Gap of a frustration-free condensate with 5 modes

N bosons with annihilators a, b, c, d, e have the Hamiltonian H/N, where H = 2B₁†B₁ + B₂†B₂ + 2B₃†B₃ + 3B₄†B₄ + 2B₅†B₅ + 3B₆†B₆ + 3B₇†B₇ + 3B₈†B₈ and
B₁ = a² − b²
B₂ = ac − bc
B₃ = ad − bd
B₄ = ad − be
B₅ = bd − be
B₆ = bd − 2c²
B₇ = cd − ce
B₈ = de − e²
Bound the least nonzero level Δ as N → ∞.

All bounds are rounded outwards (lower ones down, upper ones up). The percentage width comes from the printed bounds.

H is a sum of positive terms hᵢⱼ, one for each pair of particles. On monomials in the creation operators it acts by differentiation, and is an integer matrix. It conserves n(c) + 2n(d) + 2n(e). Two particles: H = [[4,−4], [−4,4]] on a²,b²; H = [[1,−1], [−1,1]] on ac,bc; H = [[5,−2,−3,0], [−2,7,−2,−12], [−3,−2,5,0], [0,−6,0,24]] on ad,bd,be,c²; H = [[3,−3], [−3,3]] on cd,ce; H = [[3,−6], [−3,6]] on de,e²; and H = 0 on any other pair. So a pair term has norm at most 27.557.

Upper bounds. A condensate φ on which every B vanishes has zero energy. Move one boson to an eigenvector of the weighted sum of ∇B∇Bᵀ/|φ|². That state is an eigenstate of H/N up to an error of order 1/√N, so each nonzero eigenvalue x is at least Δ. A search for condensates with low x gave these examples. By amplitudes a:b:c:d:e,
0:0:0:1:0 has [[5,−2,0,0,0], [−2,7,0,0,0], [0,0,3,0,0], [0,0,0,0,0], [0,0,0,0,3]], x(x − 3)²(x² − 12x + 31) = 0, so Δ ≤ 3.
1:1:0:0:0 has [[8,−8,0,0,0], [−8,8,0,0,0], [0,0,0,0,0], [0,0,0,8,−5], [0,0,0,−5,5]]/2, x²(x − 8)(4x² − 26x + 15) = 0, so Δ ≤ (13 − √109)/4 ≤ 0.6400.
0:0:0:1:1 has [[5,−5,0,0,0], [−5,8,0,0,0], [0,0,0,0,0], [0,0,0,3,−3], [0,0,0,−3,3]]/2, x²(x − 3)(4x² − 26x + 15) = 0, so Δ ≤ (13 − √109)/4 ≤ 0.6400.
1:1:4:32:32 has [[5144,−5144,0,96,−96], [−5144,8216,−1536,0,96], [0,−1536,768,−48,0], [96,0,−48,3128,−3125], [−96,96,0,−3125,3125]]/2066, so Δ ≤ 0.9416.
1:1:1:2:2 has [[29,−29,0,6,−6], [−29,41,−24,0,6], [0,−24,48,−12,0], [6,0,−12,23,−20], [−6,6,0,−20,20]]/11, x²(1331x³ − 19481x² + 88154x − 120768) = 0, so Δ ≤ 2.591.
1:1:2:8:8 has [[332,−332,0,24,−24], [−332,524,−192,0,24], [0,−192,192,−24,0], [24,0,−24,212,−209], [−24,24,0,−209,209]]/134, x²(1203052x³ − 13188682x² + 42261121x − 39842148) = 0, so Δ ≤ 1.727.

Lower bounds. H² sums products of pair terms that coincide (≥ 0), share one particle (T) or are disjoint (R ≥ 0). If T + tR ≥ κH for n particles and some fixed t, averaging over the n-subsets of N particles gives T + tR(n − 3)/(N − 3) ≥ κH(N − 2)/(n − 2). For large N the left side is at most H², so Δ ≥ κ/(n − 2). For n = 3, κ is the least generalized eigenvalue away from the zero mode. On the worst classes of connected states on which H acts, leaving out repeated spectra:
a²d,a²e,abd,abe,ac²,b²d,b²e,bc²: H = [[14,0,−2,−3,0,−4,0,0], [0,4,0,0,0,0,−4,0], [−4,0,12,−2,−12,−4,−6,0], [−6,0,−2,5,0,0,0,0], [0,0,−6,0,26,0,0,−2], [−4,0,−2,0,0,18,−4,−12], [0,−4,−3,0,0,−4,14,0], [0,0,0,0,−2,−12,0,26]], T = [[130,0,−20,−27,0,−88,28,48], [0,0,12,0,0,16,−40,0], [−40,24,87,−4,−84,−44,−88,48], [−54,0,−4,9,0,32,12,0], [0,0,−42,0,100,48,36,−100], [−88,16,−22,16,48,218,−80,−156], [28,−40,−44,6,36,−80,138,24], [48,0,24,0,−100,−156,24,172]], κ = −5.167
acd,ace,bcd,bce,c³: H = [[9,−3,−3,−3,0], [−3,4,0,−1,0], [−3,0,11,−5,−36], [−3,−1,−5,9,0], [0,0,−6,0,72]], T = [[50,−18,−25,−10,36], [−18,6,14,−2,0], [−25,14,222,−55,−1872], [−10,−2,−55,58,108], [6,0,−312,18,3456]], 45κ⁴ − 2734κ³ + 28916κ² − 76426κ − 35472 = 0, κ = −0.4010
ad²,ade,ae²,bd²,bde,be²,c²d,c²e: H = [[10,0,0,−4,−3,0,0,0], [0,8,−6,0,−2,−6,0,0], [0,−3,6,0,0,0,0,0], [−4,0,0,14,−2,0,−12,0], [−6,−2,0,−4,15,−10,0,−12], [0,−3,0,0,−5,16,0,0], [0,0,0,−12,0,0,30,−6], [0,0,0,0,−6,0,−6,30]], T = [[58,6,0,−48,−41,30,24,36], [12,39,−30,8,2,−72,0,0], [0,−15,0,0,6,18,0,0], [−48,4,0,106,−28,20,−156,96], [−82,2,12,−56,183,−208,96,−168], [30,−36,18,20,−104,194,0,36], [24,0,0,−156,48,0,396,−324], [36,0,0,96,−84,36,−324,324]], κ = −4.571
cd²,cde,ce²: H = [[6,−3,0], [−6,9,−12], [0,−6,12]], T = [[18,−27,36], [−54,108,−162], [36,−81,126]], 2κ² − 27κ + 27 = 0, κ = (27 − 3√57)/4
d²e,de²,e³: H = [[6,−6,0], [−6,12,−18], [0,−6,18]], T = [[18,−54,108], [−54,180,−378], [36,−126,270]], κ² − 18κ + 9 = 0, κ = 9 − 6√2
That proves nothing.
For n = 4, t = 1, κ is the least generalized eigenvalue away from the zero mode. On the worst classes of connected states on which H acts:
the 11 states connected to a³d: κ = −2.032
the 8 states connected to a²cd: κ = 3.231
the 14 states connected to a²d²: κ = −1.365
the 8 states connected to acd²: κ = 1.447
the 11 states connected to ad³: κ = −2.635
cd³,cd²e,cde²,ce³: H = [[9,−3,0,0], [−9,15,−12,0], [0,−12,21,−27], [0,0,−9,27]], T + R = [[54,−54,36,0], [−162,288,−342,324], [108,−342,666,−1080], [0,108,−360,756]], 2κ³ − 101κ² + 1170κ − 2232 = 0, κ = 2.370
d³e,d²e²,de³,e⁴: H = [[9,−6,0,0], [−9,18,−18,0], [0,−12,27,−36], [0,0,−9,36]], T + R = [[54,−108,108,0], [−162,432,−648,648], [108,−432,1026,−1944], [0,108,−486,1296]], (κ − 18)(κ² − 45κ + 54) = 0, κ = (45 − 3√201)/2
That proves nothing.

Lower bounds on Δ as n grows. Knabe's version uses only the n-particle gap ε and the pair term's norm, and the other columns are κ/(n − 2):
n | largest matrix | gap ε of H ≥ | Knabe (ε − 27.557)/(n − 2) | t = 0 | t = 1 | t = 100 | seconds
3 | 8 | 2.771 | none | fails (≈ −5.2) | fails (≈ −5.2) | fails (≈ −5.2) | 0.04
4 | 14 | 5.163 | none | fails (≈ −1.6) | fails (≈ −1.3) | fails (≈ −0.67) | 0.05
5 | 20 | 7.211 | none | fails (≈ −0.76) | fails (≈ −0.49) | 0.00113 | 0.09
7 | 40 | 11.31 | none | fails (≈ −0.21) | 0.0619 | 0.278 | 0.2
10 | 91 | 17.42 | none | 0.0987 | 0.312 | 0.432 | 0.5
15 | 240 | 24.72 | none | 0.305 | 0.447 | 0.526 | 2

So 0.526 ≤ Δ ≤ 0.6400, a width of 18% of the upper bound. A worst state (uncertified) at n = 15, t = 100 has mean composition 45:44:9:<1:2%, against 50:50:0:0:0% for the nearest tied best condensate above.